Three qubits on a chain with Heisenberg exchange, and two modes with rotating-wave and anisotropic coupling

With Pauli matrices X, Y, Z and untruncated oscillators a and b, in units of a's quantum,
H = Z₁ + Z₂ + 2Z₃ − 0.25(X₁X₂ + Y₁Y₂ + Z₁Z₂ + X₂X₃ + Y₂Y₃ + Z₂Z₃) + a†a + 0.5b†b + [(0.3(X₁ + X₂ + X₃) − 0.3i(Y₁ + Y₂ + Y₃))a† + h.c.] + [(0.5(X₁ − X₂ + X₃) − 0.25i(Y₁ − Y₂ + Y₃))b† + h.c.].
Bound the ground energy E from below, by sums of squares and by constraints on the ground state's moments.

Bounds are rounded outwards (lower ones down, upper ones up). Gaps and percentages come from the printed numbers, unless stated otherwise.

H is real and commutes with Z₁Z₂Z₃(−1)^(a†a + b†b). A Ritz state with up to 24 quanta gives E ≤ −5.304451, which is S ≈ 0.804 below the uncoupled level at −4.500. Dropping the squares A†A with A = 0.3(X₁ + X₂ + X₃) − 0.3i(Y₁ + Y₂ + Y₃) + a and 0.5A†A with A = X₁ − X₂ + X₃ − 0.5i(Y₁ − Y₂ + Y₃) + b leaves −2.415 + 0.32(Z₁ + Z₂) + 1.32Z₃ + 0.57(X₁X₂ + X₂X₃) − 0.18(Y₁Y₂ + Y₂Y₃) − 0.25(Z₁Z₂ + Z₂Z₃) − 1.18X₁X₃ − 0.43Y₁Y₃, so E ≥ −5.7221, a gap of 0.52 S.

Any other squares A†A may be dropped too, if what remains acts on the qubits alone. Letting A combine a, a†, b, b† and qubit operators of the same symmetry gives −5.3493, closing 89% of that gap. Further terms in A, the best pair first, with the runners-up in brackets:
Z₁Z₂Z₃b and Z₁Z₂Z₃b†: −5.3261, 95% closed (in their place, the pair with Y₁Z₂Y₃b would reach about −5.3267 and that with Y₁Y₂Z₃b −5.3270).
Z₁Z₃a and Z₁Z₃a†: −5.3179, 97% closed (in their place, the pair with Z₂a would reach about −5.3180 and that with iY₁X₂Z₃a −5.3188).
X₁X₃b and X₁X₃b†: −5.3166, 97% closed (in their place, the pair with X₁X₂Z₃b would reach about −5.3168 and that with Z₃b −5.3169).

Allowing every A that is linear in the oscillators is the same as minimizing ⟨H⟩ over moments of degree 2 with all ⟨A†A⟩ ≥ 0, and gives −5.3120. An eigenstate also has ⟨[H, O]⟩ = 0, which that optimum violates. Of the most violated cases, these four gain most, with shares from unrounded bounds:
[H, X₁Z₃b] = −0.5Z₃ + 0.25(X₁X₃ − Z₁Z₃) − 0.5iX₁Y₃ + 0.5X₁X₂Z₃ − 0.25iX₁Y₂Z₃ − 0.5X₁Z₃b + 2iY₁Z₃b + 0.5i(X₁X₂Y₃b − X₁Y₂X₃b − Y₁Z₂Z₃b + Z₁Y₂Z₃b) − 0.6(X₁X₃ab − X₁X₃a†b − Z₁Z₃ab + Z₁Z₃a†b) − 0.6i(X₁Y₃ab + X₁Y₃a†b) − 0.5(X₁X₃b² − X₁X₃b†b − Z₁Z₃b² + Z₁Z₃b†b) − i(X₁Y₃b² + X₁Y₃b†b) has the mean −0.094. Imposed alone, it closes 32% of what is left.
[H, X₂Z₃b] = 0.5Z₃ + 0.25(X₂X₃ + Z₂Z₃) − 0.5iX₂Y₃ − 0.5X₁X₂Z₃ + 0.25iY₁X₂Z₃ − 0.5i(Y₂b − Y₃b) − 0.5X₂Z₃b + 2iY₂Z₃b + 0.5i(Y₁Z₂Z₃b − Z₁Y₂Z₃b) − 0.6(X₂X₃ab − X₂X₃a†b − Z₂Z₃ab + Z₂Z₃a†b) − 0.6i(X₂Y₃ab + X₂Y₃a†b) − 0.5(X₂X₃b² − X₂X₃b†b + Z₂Z₃b² − Z₂Z₃b†b) − i(X₂Y₃b² + X₂Y₃b†b) has the mean 0.087. Imposed alone, it closes 31% of what is left.
[H, Y₁Y₂X₃b] = −0.5Y₁Y₂ − 0.25i(Y₁X₃ − Y₂X₃) − 0.25Y₁Y₂Z₃ − 0.5i(Y₁Z₂X₃ − Z₁Y₂X₃) − 0.5i(Y₁Z₂b − Y₁Z₃b) − 2i(X₁Y₂X₃b + Y₁X₂X₃b) − 0.5Y₁Y₂X₃b + 4iY₁Y₂Y₃b + 0.6(Y₁Y₂Z₃ab − Y₁Y₂Z₃a†b) + 0.6i(Y₁Z₂X₃ab + Y₁Z₂X₃a†b + Z₁Y₂X₃ab + Z₁Y₂X₃a†b) + 0.5(Y₁Y₂Z₃b² − Y₁Y₂Z₃b†b) − i(Y₁Z₂X₃b² + Y₁Z₂X₃b†b − Z₁Y₂X₃b² − Z₁Y₂X₃b†b) has the mean 0.092. Imposed alone, it closes 15% of what is left.
[H, Z₁Z₂X₃b] = −0.5Z₁Z₂ + 0.25(X₁Z₂X₃ − Z₁X₂X₃ − Z₁Z₂Z₃) − 0.5i(Y₁Z₂X₃ − Z₁Y₂X₃) + 0.5i(Z₁Y₂b − Z₁Y₃b) − 0.5Z₁Z₂X₃b + 4iZ₁Z₂Y₃b − 0.6(X₁Z₂X₃ab − X₁Z₂X₃a†b + Z₁X₂X₃ab − Z₁X₂X₃a†b − Z₁Z₂Z₃ab + Z₁Z₂Z₃a†b) − 0.6i(Y₁Z₂X₃ab + Y₁Z₂X₃a†b + Z₁Y₂X₃ab + Z₁Y₂X₃a†b) − 0.5(X₁Z₂X₃b² − X₁Z₂X₃b†b − Z₁X₂X₃b² + Z₁X₂X₃b†b − Z₁Z₂Z₃b² + Z₁Z₂Z₃b†b) − i(Y₁Z₂X₃b² + Y₁Z₂X₃b†b − Z₁Y₂X₃b² − Z₁Y₂X₃b†b) has the mean 0.094. Imposed alone, it closes 14% of what is left.
A ground state has ⟨O†[H, O]⟩ ≥ 0 as well, since O cannot lower its energy. The cases that limit the fourth moments are
O = a²: ⟨0.6(X₁a†²a + X₂a†²a + X₃a†²a) − 0.6i(Y₁a†²a + Y₂a†²a + Y₃a†²a) + 2a†²a²⟩ ≤ 0.
O = ab: ⟨0.5(X₁a†b†a − X₂a†b†a + X₃a†b†a) − 0.25i(Y₁a†b†a − Y₂a†b†a + Y₃a†b†a) + 0.3(X₁a†b†b + X₂a†b†b + X₃a†b†b) − 0.3i(Y₁a†b†b + Y₂a†b†b + Y₃a†b†b) + 1.5a†b†ab⟩ ≤ 0.
O = b²: ⟨X₁b†²b − X₂b†²b + X₃b†²b − 0.5i(Y₁b†²b − Y₂b†²b + Y₃b†²b) + b†²b²⟩ ≤ 0.

In the table O runs over the products whose commutator fits the degree, and ⟨Oᵢ†[H, Oⱼ]⟩ is a positive matrix. A row keeps the bound from a subset of its constraints if that came out higher.
constraints | moments | lower bound | gap/S | time
degree 2: squares | 251 | −5.3120 | 0.0094 | 0.1 s
and [H, O] | 251 | −5.30470 | 3.1e-4 | 0.1 s
and O†[H, O] | 251 | −5.30466 | 2.6e-4 | 0.4 s
degree 4: squares alone | 1143 | −5.3120 | 0.0094 | 6 s
and O†[H, O] for O = a², ab, b² | 1143 | −5.30508 | 7.8e-4 | 5 s
and [H, O] | 1143 | −5.304495 | 5.5e-5 | 7 s
and O†[H, O] | 1143 | −5.304495* | 5.5e-5 | 100 s
*Proved, but the solver was too inaccurate to tell whether these constraints give more.
Squares of degree 4 alone gain nothing, as their quartic terms cannot cancel. The solver's residuals are bounded with the ground state's ‖aᵏψ‖ ≤ 1.8ᵏ and ‖bᵏψ‖ ≤ 4.5ᵏ, which follow from taking those powers for O. Maximizing ⟨H⟩ under the last row's constraints gives E ≤ −5.304439 with no trial state.

With ⟨H⟩ held below the Ritz bound, the sixth row encloses these moments of the equal mixture of ground states:
moment | first row's optimum (uncertified) | proved
⟨Z₁⟩ | −0.427 | [−0.408, −0.406]
⟨Z₂⟩ | −0.529 | [−0.5304, −0.5296]
⟨Z₃⟩ | −0.660 | [−0.6547, −0.6540]
⟨X₁X₂⟩ | −0.780 | [−0.7824, −0.7816]
⟨Y₁Y₂⟩ | 0.102 | [0.0857, 0.0862]
⟨Z₁Z₂⟩ | 0.302 | [0.278, 0.280]
⟨X₂X₃⟩ | −0.653 | [−0.6550, −0.6541]
⟨Y₂Y₃⟩ | 0.070 | [0.0664, 0.0667]
⟨Z₂Z₃⟩ | 0.393 | [0.3884, 0.3894]